Local-energy lower bounds in the Pᵉ sector of charges −2, −1, +5 with masses 6, 1, 1

Particles 1, 2 and 3 have charges −2, −1, +5 and masses 6, 1, 1, and move in continuous space. With ħ = 1,
H = p₁²/12 + p₂²/2 + p₃²/2 − 10/r₁ − 5/r₂ + 2/r₁₂,
where r₁ and r₂ are measured from particle 3 and p₃ = −p₁ − p₂.
The Pᵉ sector has L = 1 and even parity. It has no s orbitals, so its continuum starts at E∞ = −75/7, the 2p energy of the pair (1, 3), whose reduced mass is 6/7. Bound the bottom E₁ of its spectrum from below without knowing any higher level, with gaps relative to the binding energy B = E∞ − E₁.

Bounds and the final range are rounded outwards (lower ends down, upper ends up). Gaps come from the printed numbers.

Barta's inequality. Every function of the sector with L_z = 1 is A times a function of r₁, r₂, r₁₂, with wⱼ = xⱼ + iyⱼ and A = w₁z₂ − z₁w₂. Take φ = N exp(−S) with N = A, which needn't be normalizable. Writing ψ = φf gives ⟨H⟩ = ∫ |φ|² Σᵢ|∇ᵢf|²/(2mᵢ) + ⟨Hφ/φ⟩, so E₁ is at least the infimum of the local energy Hφ/φ = V + Σᵢ(ΔᵢS − |∇ᵢS|² + 2∇ᵢS·∇ᵢN/N)/(2mᵢ), as the kinetic energy annihilates N. The poles of the potential V cancel if S's slope in each distance is exactly that pair's reduced mass times its attraction, divided by 1 plus the order of N's zero where that pair meets, here (6/7) × 10/2, 0.5 × 5/2 and −(6/7) × 2/2. That gives S₀ = (30/7)r₁ + 1.25r₂ − (6/7)r₁₂ and, with θᵢ the angle at particle i,
Hφ/φ = −1423/112 + (30/49) cos θ₁ + (15/14) cos θ₂ − (75/14) cos θ₃.
This is least on a straight line, since a stationary triangle would need all three cosines' coefficients to share a strict sign. With particle 1, 2 or 3 in the middle it is −13801/784, −14521/784 or −4441/784, so E₁ ≥ −14521/784. Dropping the repulsion and p₃² gives −78.125, which is worse. From above, 140 Hylleraas terms give E₁ ≤ −11.60583, which sets the scale B ≈ 0.8915.

Cubic corrections. Take S = S₀ + P/(ℓ² + r₁² + r₂²) with ℓ = 1, where the cubic P leaves those slopes unchanged wherever two particles meet. Hφ/φ is concave in P, so the best P solves a convex problem. Its terms were dropped one at a time, always the one least missed on a sample of triangles. The table admits them in the reverse order, and gives the best bound so far:
term added | E₁ ≥ | gap/B
r₁₂² | −14521/784 | 7.8
r₁³ | −17.62 | 6.7
r₂³ | −15.77 | 4.7
r₂(r₁² − r₁₂²) | −15.58 | 4.5
[r₁r₂(r₁ + r₂ − r₁₂) + r₁₂(r₁² + r₂²)/2] | −15.19 | 4.0
r₁(r₂² − r₁₂²) | −15 | 3.8
r₁₂³ | −13.24 | 1.8
r₁² | −13.03 | 1.6
r₂² | −12.74 | 1.3
r₁₂(r₁² − r₂²) | −12.73 | 1.3
With all the terms, ℓ = 0.6 gives −12.94, ℓ = 3 gives −13.62 and ℓ = 7 gives −15.7.

Certificates. Clearing denominators turns Hφ/φ − E into a polynomial of degree 11, and its Bernstein coefficients are checked to be nonnegative on boxes of size and shape that cover all triangles, however large. With P's coefficients rounded, which can cost a little,
P = 0.95r₁₂² − 1.1r₁³ − 0.38r₂³ proves E₁ ≥ −15.81;
P = 0.989r₁₂² − 1.94r₁³ − 1.2r₂³ − 1.1r₁₂³ − 1.45r₁(r₂² − r₁₂²) − 1.74r₂(r₁² − r₁₂²) + 2.17[r₁r₂(r₁ + r₂ − r₁₂) + r₁₂(r₁² + r₂²)/2] proves E₁ ≥ −13.26;
P = 1.4r₁² + 0.549r₂² + 0.787r₁₂² − 2.02r₁³ − 0.838r₂³ − 0.603r₁₂³ − 1.04r₁(r₂² − r₁₂²) − 1.26r₂(r₁² − r₁₂²) + 1.38[r₁r₂(r₁ + r₂ − r₁₂) + r₁₂(r₁² + r₂²)/2] proves E₁ ≥ −12.78. On a few triangles, the local energy of S₀ compares as follows with that for the last P, whose three parts use the unrounded slopes:
r₁, r₂, r₁₂ | Hφ/φ for S₀ | S's three slopes | V | terms linear in S | quadratic term | Hφ/φ
0.3, 0.6, 0.3 | −17.6 | 4.50, 1.16, −0.159 | −35.0 | 41.3 | −18.3 | −12.0
0.3, 0.6, 0.9 | −5.7 | 4.57, 1.42, 0.478 | −39.444 | 45.677 | −8.888 | −2.655
0.3, 1.5, 1.2 | −17.6 | 4.32, 0.428, 0.808 | −35.00 | 35.85 | −13.05 | −12.20
0.3, 1.5, 1.8 | −5.7 | 4.39, 0.463, 0.907 | −35.6 | 35.9 | −11.0 | −10.7
0.6, 0.3, 0.3 | −18.5 | 3.98, 1.35, −0.186 | −26.7 | 31.5 | −16.5 | −11.7
0.6, 3, 3 | −12.1 | 4.22, 0.0668, 0.961 | −17.67 | 16.92 | −11.09 | −11.84
1.5, 0.6, 1.2 | −16.0 | 2.41, 1.44, 0.639 | −13.3 | 14.5 | −7.9 | −6.7
1.8, 2.4, 3 | −11.5 | 2.93, 0.609, 0.949 | −7.0 | 4.6 | −6.7 | −9.1

What holds the cubic bound down at ℓ = 1. The dual optimum (uncertified) is a distribution over the triangles where Hφ/φ is least. Each row merges nearby triangles and shows the heaviest:
weight | r₁, r₂, r₁₂
64% | 0.57, 1.32, 1.47
15% | infinitely large, as 1.00 : 1.00 : ≈ 0 (flat)
11% | 0.16, 1.13, 0.97 (flat)
6% | 0.493, 0.493, ≈ 0 (flat)
3% | 0.662, ≈ 0, 0.662 (flat)
1% | all others

Higher degrees. Take S = S₀ + P/(ℓ² + r₁² + r₂²)ⁿ, with P of degree 2n + 1 and ℓ from a coarse scan:
n | coefficients | ℓ | E₁ ≥ | gap/B | seconds
1 | 10 | 1 | −12.73 | 1.3 | 2
2 | 40 | 1 | −11.6771 | 0.080 | 20
3 | 98 | 0.9 | −11.61249 | 0.0075 | 90
So −11.61249 ≤ E₁ ≤ −11.60583. The binding energy lies between 0.89154 and 0.89821.